Building a superpotential for the Cornell potential for charmonium, one function at a time

In the continuum in three dimensions, H = −0.625∇² + V(r), in GeV and GeV⁻¹, for two quarks of mass 1.6, with V(r) = −0.25/r + 0.2r. Bound the lowest level E with ℓ = 2 and with ℓ = 4 by factorizing H. Errors are relative to the kinetic energy.

Bounds are rounded outwards (lower ones down, upper ones up). Errors come from the printed numbers, unless stated otherwise.

For ℓ = 2 and any φ(r), let A = d/dr − 3/r + φ. On reduced radial functions H = 0.625A†A + L, where L = V + 0.625(φ′ + 6φ/r − φ²), so E ≥ inf L (Barta), as A†A ≥ 0. If the solution of Au = 0 has a finite norm and energy, it gives the upper bound ⟨L⟩. Maximizing inf L is a convex problem. Of 32 candidate terms, each step adds the one that does best and can be rounded and proved in interval arithmetic, with near ties going to the shorter formula. A few of the others, picked by rank, are compared with it, using unrounded and uncertified optima. The tables give each step's bounds, L at a few radii, and the time to round and prove the lower bound. Errors are measured from the middle of the node count's interval.

1. Alone, √(1 + r) leaves an error of 8.9%. Using a constant instead would make it 2.4 times as large, and using 1/(10 + r) instead would make it 3.3 times as large. With φ = 0.37√(1 + r), L = −0.25/r − 0.0855625 + 0.1144375r + 1.3875√(1 + r)/r + 0.115625/√(1 + r) ≥ 1.136, tightest at r ≈ 3.8. Here u = r³ exp(−37(1 + r)^(3/2)/150).
2. Adding r/√(100 + r²) removes 97% of the error. That gain would be 99% as large with e^(−0.1r), 75% with a constant and under 1% with 1/r. With φ = 0.14√(1 + r) + 1.379r/√(100 + r²), L = −0.25/r − 0.01225 + 0.18775r + 0.525√(1 + r)/r + 0.04375/√(1 + r) − 0.241325r√(1 + r)/√(100 + r²) + 6.033125/√(100 + r²) − 1.188525625r²/(100 + r²) − 0.861875r²/(100 + r²)^(3/2) ≥ 1.1736, tightest at r ≈ 2.9 and 5.0. Here u = r³ exp(−7(1 + r)^(3/2)/75 − 1.379√(100 + r²)).
3. Adding e^(−0.1r) removes 84% of the error. That gain would be 96% as large with a constant, 22% with √r and under 1% with 1/r. With φ = 0.446√(1 + r) + 0.22r/√(100 + r²) − 0.37915e^(−0.1r), φ′ = 0.223/√(1 + r) + 22/(100 + r²)^(3/2) + 0.037915e^(−0.1r) and L ≥ 1.1747, tightest at r ≈ 3.0 and 5.1.
4. Adding r/(4 + r²) removes 80% of the error. That gain would be 84% as large with 1/r. With φ = 0.54√(1 + r) − 0.1426r/√(100 + r²) − 0.4733e^(−0.1r) − 0.06182r/(4 + r²), φ′ = 0.27/√(1 + r) − 14.26/(100 + r²)^(3/2) + 0.04733e^(−0.1r) + 0.06182(2 + r)(r − 2)/(4 + r²)² and L ≥ 1.174867, tightest at r ≈ 2.4 and 4.6.
5. Adding 1/r removes 63% of the error. That gain would be 79% as large with 1/√r. With φ = 0.532√(1 + r) − 0.1098r/√(100 + r²) − 0.4719e^(−0.1r) − 0.039r/(4 + r²) + 0.00065/r, φ′ = 0.266/√(1 + r) − 10.98/(100 + r²)^(3/2) + 0.04719e^(−0.1r) + 0.039(2 + r)(r − 2)/(4 + r²)² − 0.00065/r² and L ≥ 1.174893, tightest at r ≈ 2.7 and 6.6.

A validated node count gives 1.174908147 < E < 1.174908148, with a kinetic energy near 0.437.
step | lower | error | upper | error | L(1) | L(2.8) | L(3.9) | L(5.3) | L(7) | time
1 | 1.136 | 8.9% | 1.1787 | 0.87% | 1.823 | 1.171 | 1.136 | 1.177 | 1.281 | 10 ms
2 | 1.1736 | 0.30% | 1.174924 | 0.0036% | 1.2526 | 1.1738 | 1.1741 | 1.1738 | 1.1826 | 30 ms
3 | 1.1747 | 0.048% | 1.17490860 | 0.00010% | 1.18450 | 1.17471 | 1.17478 | 1.17471 | 1.17636 | 70 ms
4 | 1.174867 | 0.0094% | 1.174908173 | 5.8×10⁻⁶% | 1.18129 | 1.174889 | 1.174882 | 1.174878 | 1.174918 | 0.1 s
5 | 1.174893 | 0.0035% | 1.1749081526 | 1.2×10⁻⁶% | 1.17748 | 1.174894 | 1.174894 | 1.174898 | 1.174897 | 0.2 s

Refitting without one term multiplies the final unrounded error by 71 (√(1 + r)), 4.2 (r/√(100 + r²)), 64 (e^(−0.1r)), 4.7 (r/(4 + r²)) and 2.9 (1/r). At step 2 the dual optimum (uncertified), the lowest-energy distribution that these terms can't rule out, puts probabilities 0.465 and 0.535 at r ≈ 2.77 and 5.12. Its ⟨r⟩ ≈ 4.03 and ⟨V⟩ ≈ 0.737 compare with the true 4.03 and 0.738.

For ℓ = 4, L = V + 0.625(φ′ + 10φ/r − φ²).

1. Alone, √(1 + r) leaves an error of 5.5%. Using a constant instead would make it 2.5 times as large, and using 1/(20 + r) instead would make it 3.2 times as large. With φ = 0.38√(1 + r), L = −0.25/r − 0.09025 + 0.10975r + 2.375√(1 + r)/r + 0.11875/√(1 + r) ≥ 1.615, tightest at r ≈ 5.5. Here u = r⁵ exp(−19(1 + r)^(3/2)/75).
2. Adding r/(400 + r²) removes 97% of the error. That gain would be 99% as large with r e^(−0.0025r²). With φ = 0.127√(1 + r) + 48.95r/(400 + r²), L = −0.25/r − 0.010080625 + 0.189919375r + 0.79375√(1 + r)/r + 0.0396875/√(1 + r) − 7.7708125r√(1 + r)/(400 + r²) + 336.53125/(400 + r²) − 1558.7515625r²/(400 + r²)² ≥ 1.64628, tightest at r ≈ 4.0 and 6.7. Here u = r⁵ (400 + r²)^(−24.475) exp(−127(1 + r)^(3/2)/1500).
3. Adding e^(−0.05r) removes 76% of the error. That gain would be 85% as large with 1/(20 + r). With φ = 0.417√(1 + r) + 13.53r/(400 + r²) − 0.3769e^(−0.05r), φ′ = 0.2085/√(1 + r) − 13.53(20 + r)(r − 20)/(400 + r²)² + 0.018845e^(−0.05r) and L ≥ 1.64691, tightest at r ≈ 4.4 and 6.7.

A validated node count gives 1.647106627 < E < 1.647106628, with a kinetic energy near 0.581.
step | lower | error | upper | error | L(3) | L(4.2) | L(5.5) | L(6.9) | L(9) | time
1 | 1.615 | 5.5% | 1.6503 | 0.55% | 1.798 | 1.653 | 1.615 | 1.640 | 1.742 | 10 ms
2 | 1.64628 | 0.14% | 1.647117 | 0.0018% | 1.65031 | 1.64637 | 1.64673 | 1.64633 | 1.65699 | 30 ms
3 | 1.64691 | 0.034% | 1.64710717 | 0.000093% | 1.64847 | 1.64692 | 1.64699 | 1.64693 | 1.64919 | 60 ms

At step 2 the dual optimum (uncertified), the lowest-energy distribution that these terms can't rule out, puts probabilities 0.40 and 0.60 at r ≈ 4.06 and 6.59. Its ⟨r⟩ ≈ 5.58 and ⟨V⟩ ≈ 1.07 compare with the true 5.57 and 1.07.

These factorizations alone put the excitation energy between 0.47200 and 0.47222.